A bulk donor with spin–orbit coupling along one axis, in a Zeeman field

In effective atomic units, H = ½p² + 0.6σ_yp_z − ½σ_z − 1/r, with Pauli matrices σ. Enclose E, the lowest level with L_z = m = 0 and even parity under z → −z combined with σ_z, in the 3D continuum.

Bounds, including intermediate ones, are rounded outwards (lower ones down, upper ones up), and each ε up to which W ≥ 0 is proved is rounded down. Gaps and percentages come from the printed numbers.

Without the attraction, H₀ has the lowest band ½p² − √((0.6p_z)² + 0.5²). At its minimum the spin lies along the field, and the energy is E₀ = −0.5.

Absorbing the coupling into a matrix gauge field costs at most 0.36/2, so the diamagnetic inequality gives E ≥ −0.5 − 0.18 − 0.5 = −1.18. Giving 0.325p² to the attraction puts its lowest level in this sector, n = 1, at −0.5/0.65. Then the band of H₀ − 0.325p² starts at −0.6²/0.7 − 0.35·0.5²/0.72 ≥ −0.6359. Together, E ≥ −1.4052. From above, the trial function e^(−λr) with nℓ, spin = 1s, ↑ has ⟨H⟩ = 0.5λ² − λ − 0.5, and λ = 1 gives E ≤ −1.

To prove E ≥ ε, show that H − ε has no negative eigenvalue. For a share t of the kinetic energy, write H − ε = [t(p² + λ²)/2 − 1/r] + W. The bracket is diagonal in the Sturmians, which are Coulomb functions with the common exponent λ and ⟨1/r⟩ = 1. Its entries are tλn − 1, with n = radial nodes + ℓ + 1, so only the first few are negative. If W ≥ 0, then W ≥ WP(PWP)⁻¹PW for any projector P (Aronszajn), and with P on a few Sturmians that leaves a finite matrix. For one function φ, with w = ⟨s, Wφ⟩ on each Sturmian s, the determinant changes sign, so that one negative eigenvalue is lifted, if ⟨φ, Wφ⟩ + Σw²/(tλn − 1) < 0. Sturmians left out of a table have w = 0.

Take t = 0.54, λ = 1.5 and ε = −1.159. Then the band of H₀ − 0.27p² starts at −0.6²/0.92 − 0.46·0.5²/0.72 ≥ −0.55103. That is at least ε + tλ²/2 = −0.5515, so W ≥ 0. For the single Sturmian φ with nℓ, spin = 1s, ↑,
  Wφ = [0.69/r + 0.034 + 0.6σ_yp_z − ½σ_z]φ.
The table has each operator's element between s and φ at λ = 1. By scaling, w is their sum with the weights 0.034/1.5 ≈ 0.022667, 0.6 and −0.5/1.5 ≈ −0.33333, plus 0.69 for s = φ.
s (nℓ, spin) | overlap | σ_yp_z | σ_z | w | tλn − 1 | w²/(tλn − 1)
1s, ↑ | 1 | 0 | 1 | 0.3793 | −0.19 | −0.7572
2s, ↑ | −√2/2 | 0 | −√2/2 | 0.2197 | 0.62 | 0.07785
2p, ↓ | 0 | −√2/2 | 0 | −0.4243 | 0.62 | 0.2904
The last column and ⟨φ, Wφ⟩ = 0.3793 add up to −0.0097 < 0. That lifts the bracket's only negative entry, so E ≥ −1.159.

A mixture φ = Σ c·s does better, at t = 0.58, λ = 1.3 and ε = −1.077. Then the band of H₀ − 0.29p² starts at −0.6²/0.84 − 0.42·0.5²/0.72 = −193/336. That covers ε + tλ²/2 = −0.5869. With ⟨X⟩ for ⟨s, Xφ⟩ at λ = 1.3,
  w = ⟨s, Wφ⟩ = 0.546·n·c + 0.232⟨1⟩ + 0.6⟨σ_yp_z⟩ − 0.5⟨σ_z⟩.
s (nℓ, spin) | c | ⟨1⟩ | ⟨σ_yp_z⟩ | ⟨σ_z⟩ | w | tλn − 1 | w²/(tλn − 1)
1s, ↑ | 20 | 16.47 | −2.121 | 16.47 | 5.233 | −0.246 | −111.3
2s, ↑ | −2 | −13.96 | 0 | −13.96 | 1.557 | 0.508 | 4.772
2p, ↓ | 3 | 4.615 | −14.14 | −4.615 | −1.830 | 0.508 | 6.592
3s, ↑ | 0 | 1.8842 | 1.2247 | 1.8842 | 0.2299 | 1.262 | 0.042
3p, ↓ | 0 | −2.3077 | 2.0000 | 2.3077 | −0.4892 | 1.262 | 0.19
3d, ↑ | 0 | 0 | 3.464 | 0 | 2.078 | 1.262 | 3.422
Here Σ cw = 96.06 and the last column sums to −96.28. Their total is negative, so E ≥ −1.077.

Now P takes all Sturmians with n ≤ N. The upper bound is Rayleigh–Ritz's in the same shells, with its own λ, and both are checked in interval arithmetic.
N | functions | λ | t | lower | upper | gap/binding | seconds, given λ
1 | 1 | 1.4 | 0.58 | −1.162 | −1.000 | 0.28 | 0.009
2 | 3 | 1.3 | 0.58 | −1.0756 | −1.0667 | 0.016 | 0.009
3 | 6 | 1.3 | 0.58 | −1.07359 | −1.07266 | 0.0016 | 0.009
5 | 15 | 1.3 | 0.58 | −1.0731841 | −1.0731803 | 6.6e-6 | 0.009
7 | 28 | 1.3 | 0.58 | −1.073182558 | −1.073182545 | 2.3e-8 | 0.01
λ and t are only roughly tuned in each row, so a row can do worse than an earlier bound. The binding energy obeys 0.573182545 ≤ E₀ − E ≤ 0.573182558, and relative gaps use its lower end. The earlier lower bounds fall short of the best upper one by 19% (diamagnetic inequality), 58% (shared kinetic energy), 15% (one-function projection) and 0.67% (mixture).

Perturbation theory from −1/2 adds −0.5 at first order, and −0.18 (ℓ = 1) at second order. Its total, −1.180, is below the best lower bound by 19% of the binding energy.

At N = 3 and λ = 1.3, a small t leaves more Sturmians with tλn < 1, and a large t makes W ≥ 0 fail sooner:
t | 1/(tλ) | W ≥ 0 is proved up to ε = | lower
0.06 | 12.8 | −0.5507 | none found
0.1 | 7.69 | −0.5845 | none found
0.3 | 2.56 | −0.7537 | −1.0774
0.58 | 1.33 | −1.0646 | −1.07359
0.79 | 0.974 | −1.5977 | −1.598

The best Ritz function's moments (uncertified), with the first trial's in brackets, are ⟨1/r⟩ ≈ 1.07 (1.00), ⟨r⟩ ≈ 1.37 (1.50), ⟨σ_yp_z⟩ ≈ −0.274 (0) and ⟨σ_z⟩ ≈ 0.908 (1.00). The weights of ℓ = 0, 1 and 2 are 0.9461, 0.0455 and 0.0080, with the rest at higher ℓ.

Varying the Zeeman field:
Zeeman field | E₀ | binding at least | at most
0 | −0.18 | 0.49999 | 0.50001
0.25 | −0.2668 | 0.58901 | 0.58902
0.5 | −0.5 | 0.57318 | 0.57319
1 | −1 | 0.54488 | 0.54489
2 | −2 | 0.52531 | 0.52532
So the binding energy isn't monotonic in it.

The sector's lowest level of H + gσ_z is concave in g, and its slope is the mean ⟨σ_z⟩. So the chords between lower bounds at ±g and E ≤ −1.073182545 enclose that mean.
g | lower at g | lower at −g | mean ≥ | ≤
0.1 | −0.983599726 | −1.165024038 | 0.895 | 0.919
0.01 | −1.064109470 | −1.082277946 | 0.9073 | 0.9096
0.002 | −1.071366132 | −1.074999877 | 0.90820 | 0.90867